Interstitial ordering on the fcc lattice, with a hard core, V₇ and V₈

The infinite fcc lattice consists of the integer points (x, y, z) with x + y + z even, with metric R² = x² + y² + z². Each site has an occupation n = 0 or 1, and H = Σ V nᵢnⱼ, counting each pair once, with couplings labelled by symmetry class. No two particles may form a pair of class 1, 2, 3, 4, 5 or 6. The particles model guest atoms in the octahedral holes of an fcc host, ignoring any lower symmetry of the host.

class | R² | example | pairs per site
1 | 2 | (0,0,0) to (1,1,0) | 6
2 | 4 | (0,0,0) to (2,0,0) | 3
3 | 6 | (0,0,0) to (2,1,1) | 12
4 | 8 | (0,0,0) to (2,2,0) | 6
5 | 10 | (0,0,0) to (3,1,0) | 12
6 | 12 | (0,0,0) to (2,2,2) | 4
7 | 14 | (0,0,0) to (3,2,1) | 24
8 | 16 | (0,0,0) to (4,0,0) | 3

Bound the least energy per site E₀ at each filling θ from 0 to close packing, for (V₇, V₈) = (5, 4).

With spatial averages θ = ⟨n⟩ and P = ⟨nᵢnⱼ⟩, the energy per site is E = 24V₇P₇ + 3V₈P₈. An inequality that holds in every state of a small cluster can be averaged over all the cluster's symmetry images. That makes it a linear constraint on these moments in any configuration, periodic or not. Below, a, b, c, … are the values on a cluster's sites, in order, and brackets give the classes of their pairs. Coexisting domains of two structures attain the chord between their points (θ, E). Kanamori's method proves a chord to be E₀ by writing E minus the chord as a sum of nonnegative terms.

For (5, 4), E = 120P₇ + 12P₈. A search of periodic cells suggests these structures, with moments (θ, P₇, P₈):
I: the empty lattice; (0, 0, 0); E = 0
II: particles only at (0,0,0), with periods (3,3,0), (3,0,3), (0,3,3) (27-site cell); (1/27, 0, 0); E = 0
III: particles only where 4x + 5y + 2z ≡ 0 mod 20 (20-site cell); (1/20, 1/120, 1/60); E = 6/5

Chord I–II is exact, as E = 120P₇ + 12P₈ ≥ 0.
On the 23-site cluster a (1,0,−1), b (0,1,−1), c (2,1,−1), d (1,2,−1), e (1,−1,0), f (0,0,0), g (2,0,0), k (−1,1,0), l (1,1,0), m (3,1,0), o (0,2,0), p (2,2,0), r (0,−1,1), s (2,−1,1), t (1,0,1), u (0,1,1), v (2,1,1), w (1,2,1), β (0,0,2), γ (2,0,2), ζ (1,1,2), η (0,2,2), κ (2,2,2), add these lines, whose means follow the arrows:
  −(a + b + c + d + e + f + g + k + l + m + o + p + r + s + t + u + v + w + β + γ + ζ + η + κ) → −23θ
  aη + aκ + bγ + bκ + cβ + cη + dr + ds + dβ + dγ + eη + eκ + ks + kγ + kκ + mr + mβ + mη + os + pr + rκ + sη → 22P₇
  km → P₈
Over 47 allowed states the least sum is −1, so L₁ = 1 − 23θ + 22P₇ + P₈ ≥ 0.
Chord II–III is not proved: E − ((648/7)θ − 648/161) = (648/161)L₁ + (5064/161)P₇ + (1284/161)P₈ ≥ 0 falls 96/161 short, at moments (1/23, 0, 0) for which no structure was found.
On the 16-site cluster a (2,−1,−1), b (1,0,−1), c (0,1,−1), d (−1,2,−1), e (1,−1,0), f (2,0,0), g (−1,1,0), k (0,2,0), l (0,−1,1), m (−1,0,1), o (2,1,1), p (1,2,1), r (−1,−1,2), s (0,0,2), t (1,1,2), u (2,2,2), add:
  a + d + r + u → 4θ
  −(ag + ak + am + ap + as + at + br + bu + cr + cu + de + df + dl + do + ds + dt + eu + fr + gu + kr + lu + mu + or + pr) → −24P₇
Over 64 allowed states the least sum is 0, so L₂ = θ − 6P₇ ≥ 0.
On a (1,0,−1), b (0,1,−1), c (2,1,−1), d (1,2,−1), e (1,−1,0), f (0,0,0), g (2,0,0), k (−1,1,0), l (1,1,0), m (0,2,0), o (2,2,0), p (0,−1,1), r (2,−1,1), s (−1,0,1), t (1,0,1), u (0,1,1), v (2,1,1), w (1,2,1), β (1,−1,2), γ (0,0,2), ζ (2,0,2), η (1,1,2), κ (0,2,2), add:
  −(d + β) − 2(a + b + c + e + f + g + k + l + m + o + p + r + s + t + u + v + w + γ + ζ + η + κ) → −44θ
  2(aκ + bζ + cs + cγ + cκ + eκ + kr + kζ + mr + op + os + rκ) + bβ + cβ + dp + dr + dγ + dζ + mβ + oβ → 32P₇
Over 45 allowed states the least sum is −2, so L₃ = 1 − 22θ + 16P₇ ≥ 0.
Also 3/58 − θ = (4/29)L₂ + (3/58)L₃, so close packing lies between 1/20 and 3/58.

A linear program at fixed θ also bounds E₀, starting from the range that the one-site moment leaves each term alone (Fréchet's inequalities). The table gives its bound at the θ of II and III as larger clusters are admitted, and the worst gap there, relative to |E| = 6/5 of III.

θ | 1/27 | 1/20 | gap
each term alone (Fréchet) | 0 | 0 | 100%
plus L on ≤ 16 sites | 0 | 0 | 100%
plus L on ≤ 23 sites | 0 | 9/11 | 32%

The searches whose results were kept took 2 s, with candidate clusters and inequalities already listed.